Ising model on the Kekulé-distorted honeycomb lattice, with J₁, J₂, J₃, J₄, J₅ and h

The infinite Kekulé-distorted honeycomb lattice has sites (0,−2), (2,−2), (−2,0), (2,0), (−2,2), (0,2), repeated with periods (7,0) and (0,7), with metric R² = x² + xy + y². Each site has a spin σ = ±1, and H = Σ J σᵢσⱼ − Σ h σᵢ, counting each pair once, with couplings labelled by symmetry class.

class | R² | example | pairs per site
1 | 4 | (2,0) to (0,2) | 1
2 | 9 | (2,0) to (5,0) | 1/2
3 | 12 | (−2,0) to (0,2) | 1
4 | 16 | (−2,0) to (2,0) | 1/2
5 | 19 | (5,0) to (0,2) | 2

Bound the ground-state energy per site, E₀, for (J₁, J₂, J₃, J₄, J₅, h) = (8, 6, −5, −2, 4, 12), (5, 2, 1, −1, 1, 3), (12, 6, 6, 6, 1, 22) and (4, 4, 3, −2, 1, 2).

With spatial averages M = ⟨σ⟩ and C = ⟨σᵢσⱼ⟩, the energy per site is E = J₁C₁ + (1/2)J₂C₂ + J₃C₃ + (1/2)J₄C₄ + 2J₅C₅ − hM. An inequality that holds in every state of a small cluster can be averaged over all the cluster's symmetry images. That makes it a linear constraint on these moments in any configuration, periodic or not. Below, a, b, c, … are the values on a cluster's sites, in order, and brackets give the classes of their pairs. Each step adds a constraint that the last optimum violates, and minimizes E again. The steps were picked from a wider search, with the final certificate known.

For (8, 6, −5, −2, 4, 12), E = −12M + 8C₁ + 3C₂ − 5C₃ − C₄ + 8C₅. Term by term, E ≥ −37 at the moments (M, C₁, C₂, C₃, C₄, C₅) = (1, −1, −1, 1, 1, −1).
On the pair a (5,0), b (0,2) [in class 5], L₁ = ⟨(1−a)(1−b)⟩ = 1 − 2M + C₅ ≥ 0. It was −2 at the last optimum; now linear programming gives E ≥ −25 at (0, −1, −1, 1, 1, −1).
On the triangle a (2,0), b (5,0), c (0,2) [ac in class 1; ab in 2; bc in 5], ⟨(a+b+c)²⟩ = 3 + 2C₁ + 2C₂ + 2C₅ ≥ 1, as the sum is odd, so L₂ = 1 + C₁ + C₂ + C₅ ≥ 0. It was −2; now E ≥ −21 at (1, −1, −1, 1, 1, 1).
On (2,0), (5,0) [in class 2], L₃ = ⟨(1−a)(1−b)⟩ = 1 − 2M + C₂ ≥ 0. It was −2; now E ≥ −20 at (1/2, −1, 0, 1, 1, 0).
On (−2,0), (2,0), (0,2) [bc in 1; ac in 3; ab in 4], (b+c−a)² ≥ 1 gives L₄ = 1 + C₁ − C₃ − C₄ ≥ 0. It was −2; now E ≥ −18 at (1/2, −1, 0, 1, −1, 0).
On (−2,0), (2,0) [in class 4], L₅ = ⟨(1−a)(1−b)⟩ = 1 − 2M + C₄ ≥ 0. It was −1; now E ≥ −17 at (0, −1, 1, 1, −1, −1).
On (5,0), (0,2), (2,5) [all pairs in class 5], (a+b+c)² ≥ 1 gives L₆ = 1 + 3C₅ ≥ 0. It was −2; now E ≥ −15 at (1/3, −1, 1/3, 1/3, −1/3, −1/3).
The certificate is E + 15 = 2L₁ + 3L₂ + 5L₄ + 4L₅ + L₆, in which no term is negative. From above, a search of periodic cells suggests σ = −1 only where x − y ≡ 2, 12, 17, 18 mod 21 (18-site cell). Per cell 12 of 18, 6 of 9, 0 of 18, 6 of 9 and 24 of 36 pairs are antiparallel, and the moments are (1/3, −1/3, −1/3, 1, −1/3, −1/3), so E₀ = −15.
Relative to the ordering energy (a uniformly random configuration’s energy minus this one’s), 15, the gap went 147%, 67%, 40%, 33%, 20%, 13%, 0, and dropping one constraint reopens it to 8.9% (L₁), 18% (L₂), 33% (L₄), 20% (L₅) or 13% (L₆). The simpler choice of σ = −1 only where 2x + y ≡ 2, 5, 10, 11 mod 14 (12-site cell) has moments (0, −1, 1/3, 1, −1, −1/3), so the certificate's nonzero term is L₁ = 2/3, and it lies 2·(2/3) = 4/3 above the lower bound.

For (5, 2, 1, −1, 1, 3), E = −3M + 5C₁ + C₂ + C₃ − (1/2)C₄ + 2C₅. With L₁ to L₆, E ≥ −8 at (1/2, −1, 0, −1, 1, 0).
On (2,0), (0,2) [in class 1], L₇ = ⟨(1−a)(1−b)⟩ = 1 − 2M + C₁ ≥ 0. It was −1; now E ≥ −41/6 at (0, −1, 1/3, −1, 1, −1/3).
On (2,0), (−2,2), (0,2) [ac, bc in 1; ab in 3], (a+b+c)² ≥ 1 gives L₈ = 1 + 2C₁ + C₃ ≥ 0. It was −2; now E ≥ −9/2 at (1/3, −1/3, −1/3, −1/3, 1, −1/3).
On a (2,−2), b (2,0), c (5,0), d (0,2) [ab, bd in 1; bc in 2; ad in 3; ac, cd in 5], ⟨(a+b+c+d−1)²⟩ = 5 − 8M + 4C₁ + 2C₂ + 2C₃ + 4C₅ ≥ 1, so L₉ = 2 − 4M + 2C₁ + C₂ + C₃ + 2C₅ ≥ 0. It was −4/3; now E ≥ −73/18 at (1/9, −7/9, 1/9, 5/9, −1/3, −1/3).
The certificate is E + 73/18 = (2/3)L₂ + (1/2)L₄ + (2/9)L₆ + (5/6)L₇ + (7/6)L₈ + (1/3)L₉. Take σ = −1 only where x + 2y ≡ 2, 3, 11, 12, 17, 18 mod 21 (18-site cell). Per cell 16 of 18, 4 of 9, 4 of 18, 6 of 9 and 24 of 36 pairs are antiparallel, which matches the optimum, so E₀ = −73/18.
Relative to the ordering energy, 73/18, the gap went 97%, 68%, 11%, 0, and dropping one constraint reopens it to 15% (L₂), 19% (L₄), 11% (L₆), 3.9% (L₇), 44% (L₈) or 11% (L₉). For general couplings the multipliers are (2J₁ + 2J₂ − 4J₃ + 3J₄ − h)/6 on L₂, −J₄/2 on L₄, (2J₁ − 4J₂ − 4J₃ + 3J₄ + 12J₅ − h)/18 on L₆, (4J₁ − 2J₂ − 8J₃ + 6J₄ + h)/6 on L₇, (2J₁ − J₂ + 2J₃ − h)/6 on L₈ and (J₂ + 4J₃ + h − 2J₁ − 3J₄)/6 on L₉. Varying J₃ alone, the proof holds for 1/2 ≤ J₃ ≤ 13/8. Below 1/2 the structure is beaten by σ = −1 only where 2x + y ≡ 2, 5, 10, 11 mod 14 (12-site cell), with moments (0, −1, 1/3, 1, −1, −1/3). Above 13/8 it is beaten by σ = −1 only where y ≡ 0, 5, 9 mod 14 (12-site cell), with moments (0, −1/3, −1/3, −1/3, 1, −1/3).

For (12, 6, 6, 6, 1, 22), E = −22M + 12C₁ + 3C₂ + 6C₃ + 3C₄ + 2C₅. With L₁ to L₉, E ≥ −16 at (1/2, 0, 0, −1, 0, 1/2).
On (2,−2), (−2,0), (0,2) [all pairs in class 3], (a+b+c)² ≥ 1 gives L₁₀ = 1 + 3C₃ ≥ 0. It was −2; now E ≥ −44/3 at (1/3, −1/3, −1/3, −1/3, −1/3, 1/3).
On a (−2,0), b (2,0), c (−2,2), d (0,2) [ac, bd, cd in 1; ad, bc in 3; ab in 4], ⟨(a+b+c+d−1)²⟩ = 5 − 8M + 6C₁ + 4C₃ + 2C₄ ≥ 1, so L₁₁ = 2 − 4M + 3C₁ + 2C₃ + C₄ ≥ 0. It was −4/3; now E ≥ −23/2 at (1/4, −1/2, −1/2, 1/2, −1/2, 0).
The certificate is E + 23/2 = (1/2)L₂ + (7/4)L₃ + (3/8)L₅ + (17/8)L₇ + (3/4)L₉ + (21/8)L₁₁. Take σ = −1 only at (0,−5), (5,−5), (−5,−2), (−2,0), (5,0), (0,2), (2,5), (7,5), (−5,7), with periods (14,0), (0,14) (24-site cell). Per cell 18 of 24, 9 of 12, 6 of 24, 9 of 12 and 24 of 48 pairs are antiparallel, which matches the optimum, so E₀ = −23/2.
Relative to the ordering energy, 23/2, the gap went 39%, 28%, 0, and dropping one constraint reopens it to 4.3% (L₂), 16% (L₃), 1.9% (L₅), 4.3% (L₇), 4.3% (L₉) or 28% (L₁₁). As C₃ = 1/2 − (1/2)L₂ + (1/4)L₃ − (3/8)L₅ − (9/8)L₇ + (1/4)L₉ + (3/8)L₁₁, any configuration within ε of E₀ has 1/2 − ε ≤ C₃ ≤ 1/2 + (1/3)ε.

For (4, 4, 3, −2, 1, 2), E = −2M + 4C₁ + 2C₂ + 3C₃ − C₄ + 2C₅. With L₁ to L₁₁, E ≥ −44/9 at (1/9, −1/3, −7/9, −1/3, 1, 1/9).
On a (2,−2), b (7,−2), c (2,0), d (5,0), e (−2,2), f (0,2), g (5,2), k (2,5), add these lines, whose means follow the arrows:
  −(a + b + f + g) − 2(c + d) → −8M
  3cf + 2(ac + bd + dg) + ef → 10C₁
  4cd + gk → 5C₂
  af + bg + ce → 3C₃
  −ae → −C₄
  2(ad + bc + df) + cg − fk → 6C₅
  ab − ck → 0, in a further class 6, with R² = 25
  bf − ek → 0, in a further class 7, with R² = 37
Over 2⁸ states the least sum is −9, so L₁₂ = 9 − 8M + 10C₁ + 5C₂ + 3C₃ − C₄ + 6C₅ ≥ 0. It was −4/9; now E ≥ −24/5 at (1/15, −1/3, −13/15, −1/3, 1, 1/5).
The certificate is E + 24/5 = (4/5)L₂ + (1/5)L₃ + (3/5)L₈ + (3/5)L₁₀ + (1/5)L₁₂ + (4/5)(1 − C₄). Take σ = −1 only at (−9,−12), (−7,−12), (−2,−12), (0,−12), (2,−9), (7,−9), (14,−9), (−9,−7), (−5,−7), (5,−7), (9,−7), (−2,−5), (7,−5), (14,−5), (−12,−2), (−7,−2), (0,−2), (9,−2), (−12,0), (−2,0), (2,0), (12,0), (−7,2), (0,2), (5,2), (12,2), (−12,5), (−5,5), (7,5), (−12,7), (−2,7), (2,7), (12,7), (−9,9), (7,9), (12,9), (−7,12), (−5,12), (0,12), (2,12), (−12,14), (5,14), (9,14), (12,14), with periods (28,0), (0,28) (96-site cell). Per cell 64 of 96, 42 of 48, 64 of 96, 0 of 48 and 84 of 192 pairs are antiparallel, and the moments are (1/12, −1/3, −3/4, −1/3, 1, 1/8), so −24/5 ≤ E₀ ≤ −19/4. The gap, (4/5)·(1/24) + (1/5)·(1/12) = 1/20, comes from L₂ = 1/24 and L₃ = 1/12. The search did not close it.
Relative to the ordering energy, 19/4, the gap went 2.9%, 1.1%, and dropping one constraint widens it to 8.8% (L₂), 1.8% (L₃), 3.9% (L₈), 26% (L₁₀) or 2.9% (L₁₂). The simpler choice of σ = −1 only where y ≡ 0, 5, 9 mod 14 (12-site cell) has moments (0, −1/3, −1/3, −1/3, 1, −1/3), so the certificate's nonzero term is L₃ = 2/3, and it lies (1/5)·(2/3) = 2/15 above the lower bound.

The searches whose results were kept took 1 s.